Anticommuting sets for the transverse-field Ising model on a triangle with a tail

Each site has a spin ½ with Pauli matrices X, Y, Z, and a string is a product of these. Enclose the lowest eigenvalue E₀ of
  (a) H = Z₁Z₂ + Z₁Z₃ + Z₂Z₃ − 2Z₃Z₄ − X₁ − X₂ − X₃ − X₄
  (b) H = 3Z₁Z₂ + Z₁Z₃ + Z₂Z₃ + Z₃Z₄ − 5X₁ − 5X₂ − 4X₃ − X₄
  (c) H = Z₁Z₂ + 3Z₁Z₃ + 3Z₂Z₃ + 3Z₃Z₄ − 3X₁ − 3X₂ − 5X₃ − X₄

Bounds are rounded outwards (lower ones down, upper ones up). Percentages come from the rounded numbers as printed.

(a) Giving each term its own lowest eigenvalue, E₀ ≥ −9. These terms anticommute:
  Z₁Z₂ with X₁, X₂
  Z₁Z₃ with X₁, X₃
  Z₂Z₃ with X₂, X₃
  Z₃Z₄ with X₃, X₄
A sum Σ aP of mutually anticommuting strings squares to Σ a², so it is at least −√(Σ a²). Splitting the terms into such groups,
  −X₁ + Z₁Z₂ ≥ −√(1 + 1) = −√2
  −X₂ + Z₂Z₃ ≥ −√(1 + 1) = −√2
  −X₃ + Z₁Z₃ ≥ −√(1 + 1) = −√2
  −X₄ − 2Z₃Z₄ ≥ −√(1 + 4) = −√5
and E₀ ≥ −3√2 − √5 ≥ −6.4788.

Putting a = ⟨P⟩ gives Σ⟨P⟩² ≤ 1 on any such set. These inequalities can be added with weights, even where the sets overlap. The weighted sets
  3 × {Z₁Z₂, X₁}
  1 × {Z₁Z₂, X₂}
  2 × {Z₁Z₃, X₁}
  2 × {Z₁Z₃, X₃}
  4 × {Z₂Z₃, X₂}
  3 × {Z₃Z₄, X₃}
  5 × {Z₃Z₄, X₄}
add up to 4⟨Z₁Z₂⟩² + 4⟨Z₁Z₃⟩² + 4⟨Z₂Z₃⟩² + 8⟨Z₃Z₄⟩² + 5⟨X₁⟩² + 5⟨X₂⟩² + 5⟨X₃⟩² + 5⟨X₄⟩² ≤ 20. By Cauchy–Schwarz, with each squared coupling divided by its coefficient in that sum,
  ⟨H⟩² ≤ 20·(1/4 + 1/4 + 1/4 + 4/8 + 1/5 + 1/5 + 1/5 + 1/5) = 41,
so E₀ ≥ −√41 ≥ −6.4032.

For an upper bound, start from the state with X₁ = X₂ = X₃ = X₄ = 1. With c = cos θ and s = sin θ, U = exp(iθG/2) has U†PU = cP + i·sPG if P anticommutes with G. Apply U in turn for
  G = Z₃Y₄, c₁ = 21/29, s₁ = 20/29
  G = Y₂Z₃, c₂ = 15/17, s₂ = −8/17
  G = Z₁Y₂, c₃ = 12/13, s₃ = −5/13
Only products of the fixed strings have nonzero means in the starting state, so ⟨Z₁Z₂⟩ = c₂s₃ = −75/221, ⟨Z₁Z₃⟩ = 0, ⟨Z₂Z₃⟩ = s₂c₃ = −96/221, ⟨Z₃Z₄⟩ = s₁ = 20/29, ⟨X₁⟩ = c₃ = 12/13, ⟨X₂⟩ = c₂c₃ = 180/221, ⟨X₃⟩ = c₁c₂ = 315/493, ⟨X₄⟩ = c₁ = 21/29. This gives ⟨H⟩ = −75/221 − 96/221 − 2·(20/29) − 12/13 − 180/221 − 315/493 − 21/29 ≤ −5.2537.

Hence −6.4032 ≤ E₀ ≤ −5.2537, a gap of 22% of the trial energy's depth below the spectrum's mean (at 0). Numerically (uncertified) E₀ ≈ −5.3382, so the lower bound has 93% of the slack. In the numerical ground state the sets have Σ⟨P⟩² ≈ 0.84, 0.84, 0.89, 0.47, 0.89, 0.93, 0.99. Equality in the bound would need, among other things, ⟨Z₁Z₂⟩ ≈ −0.78, ⟨Z₁Z₃⟩ ≈ −0.78 and ⟨Z₂Z₃⟩ ≈ −0.78, where that state has −0.19, −0.29 and −0.29.

(b) Term by term, E₀ ≥ −21. Grouping the terms,
  −5X₁ + 3Z₁Z₂ ≥ −√(25 + 9) = −√34
  −5X₂ + Z₂Z₃ ≥ −√(25 + 1) = −√26
  −4X₃ + Z₁Z₃ ≥ −√(16 + 1) = −√17
  −X₄ + Z₃Z₄ ≥ −√(1 + 1) = −√2
and E₀ ≥ −√2 − √17 − √26 − √34 ≥ −16.4673.

The weighted sets
  6 × {Z₁Z₂, X₁}
  3 × {Z₁Z₂, X₂}
  3 × {Z₁Z₃, X₃}
  3 × {Z₂Z₃, X₂}
  2 × {Z₃Z₄, X₃}
  1 × {Z₃Z₄, X₄}
add up to 9⟨Z₁Z₂⟩² + 3⟨Z₁Z₃⟩² + 3⟨Z₂Z₃⟩² + 3⟨Z₃Z₄⟩² + 6⟨X₁⟩² + 6⟨X₂⟩² + 5⟨X₃⟩² + ⟨X₄⟩² ≤ 18. By Cauchy–Schwarz,
  ⟨H⟩² ≤ 18·(9/9 + 1/3 + 1/3 + 1/3 + 25/6 + 25/6 + 16/5 + 1) = 1308/5,
so E₀ ≥ −16.1741.

For an upper bound, take these blocks side by side (unnormalized, with Z = 1 on ↑):
  3|↑↑⟩ + 4|↑↓⟩ + 4|↓↑⟩ + 3|↓↓⟩ on sites 1 and 2, with ⟨X₁⟩ = ⟨X₂⟩ = 24/25, ⟨Z₁⟩ = ⟨Z₂⟩ = 0, ⟨Z₁Z₂⟩ = −7/25
  4|↑↑⟩ + 5|↑↓⟩ + 5|↓↑⟩ + 4|↓↓⟩ on sites 3 and 4, with ⟨X₃⟩ = ⟨X₄⟩ = 40/41, ⟨Z₃⟩ = 0, ⟨Z₃Z₄⟩ = −9/41
A term's mean is the product of its parts' means in the blocks. This gives ⟨H⟩ = 3·(−7/25) − 9/41 − 5·(24/25) − 5·(24/25) − 4·(40/41) − 40/41 ≤ −15.5375.

Hence −16.1741 ≤ E₀ ≤ −15.5375, a gap of 4.1% of the trial energy's depth below the spectrum's mean (at 0). Numerically E₀ ≈ −15.6070, so the lower bound has 89% of the slack. In the ground state the sets have Σ⟨P⟩² ≈ 0.99, 0.99, 0.95, 0.92, 0.99, 1.00. Equality in the bound would need, among other things, ⟨Z₁Z₃⟩ ≈ −0.37, ⟨Z₂Z₃⟩ ≈ −0.37 and ⟨Z₁Z₂⟩ ≈ −0.37, where that state has −0.07, −0.07 and −0.27.

(c) Term by term, E₀ ≥ −22. Grouping the terms,
  −3X₁ + 3Z₁Z₃ ≥ −√(9 + 9) = −3√2
  −3X₂ + 3Z₂Z₃ ≥ −√(9 + 9) = −3√2
  −5X₃ + 3Z₃Z₄ ≥ −√(25 + 9) = −√34
  Z₁Z₂ − X₄ ≥ −2 (term by term)
and E₀ ≥ −2 − 6√2 − √34 ≥ −16.3163.

The weighted sets
  2 × {Z₁Z₂, X₁}
  3 × {Z₁Z₃, X₁}
  3 × {Z₁Z₃, X₃}
  5 × {Z₂Z₃, X₂}
  1 × {Z₂Z₃, X₃}
  4 × {Z₃Z₄, X₃}
  2 × {Z₃Z₄, X₄}
add up to 2⟨Z₁Z₂⟩² + 6⟨Z₁Z₃⟩² + 6⟨Z₂Z₃⟩² + 6⟨Z₃Z₄⟩² + 5⟨X₁⟩² + 5⟨X₂⟩² + 8⟨X₃⟩² + 2⟨X₄⟩² ≤ 20. By Cauchy–Schwarz,
  ⟨H⟩² ≤ 20·(1/2 + 9/6 + 9/6 + 9/6 + 9/5 + 9/5 + 25/8 + 1/2) = 489/2,
so E₀ ≥ −√978/2 ≥ −15.6365.

For an upper bound, start from the state with X₁ = X₂ = X₃ = X₄ = 1. Apply U in turn for
  G = Y₃Z₄, c₁ = 15/17, s₁ = −8/17
  G = Y₁Z₃, c₂ = 12/13, s₂ = −5/13
  G = Y₂Z₃, c₃ = 12/13, s₃ = −5/13
Then ⟨Z₁Z₂⟩ = s₂s₃ = 25/169, ⟨Z₁Z₃⟩ = s₂ = −5/13, ⟨Z₂Z₃⟩ = s₃ = −5/13, ⟨Z₃Z₄⟩ = s₁ = −8/17, ⟨X₁⟩ = c₂ = 12/13, ⟨X₂⟩ = c₃ = 12/13, ⟨X₃⟩ = c₁c₂c₃ = 2160/2873, ⟨X₄⟩ = c₁ = 15/17. This gives ⟨H⟩ = 25/169 + 3·(−5/13) + 3·(−5/13) + 3·(−8/17) − 3·(12/13) − 3·(12/13) − 5·(2160/2873) − 15/17 = −2324/169 ≤ −13.7514.

Hence −15.6365 ≤ E₀ ≤ −13.7514, a gap of 14% of the trial energy's depth below the spectrum's mean (at 0). Numerically E₀ ≈ −13.8890, so the lower bound has 93% of the slack. In the ground state the sets have Σ⟨P⟩² ≈ 0.85, 0.98, 0.72, 0.98, 0.72, 0.88, 0.96. Equality in the bound would need, among other things, ⟨Z₁Z₃⟩ ≈ −0.64, ⟨Z₂Z₃⟩ ≈ −0.64 and ⟨Z₁Z₂⟩ ≈ −0.64, where that state has −0.38, −0.38 and 0.11.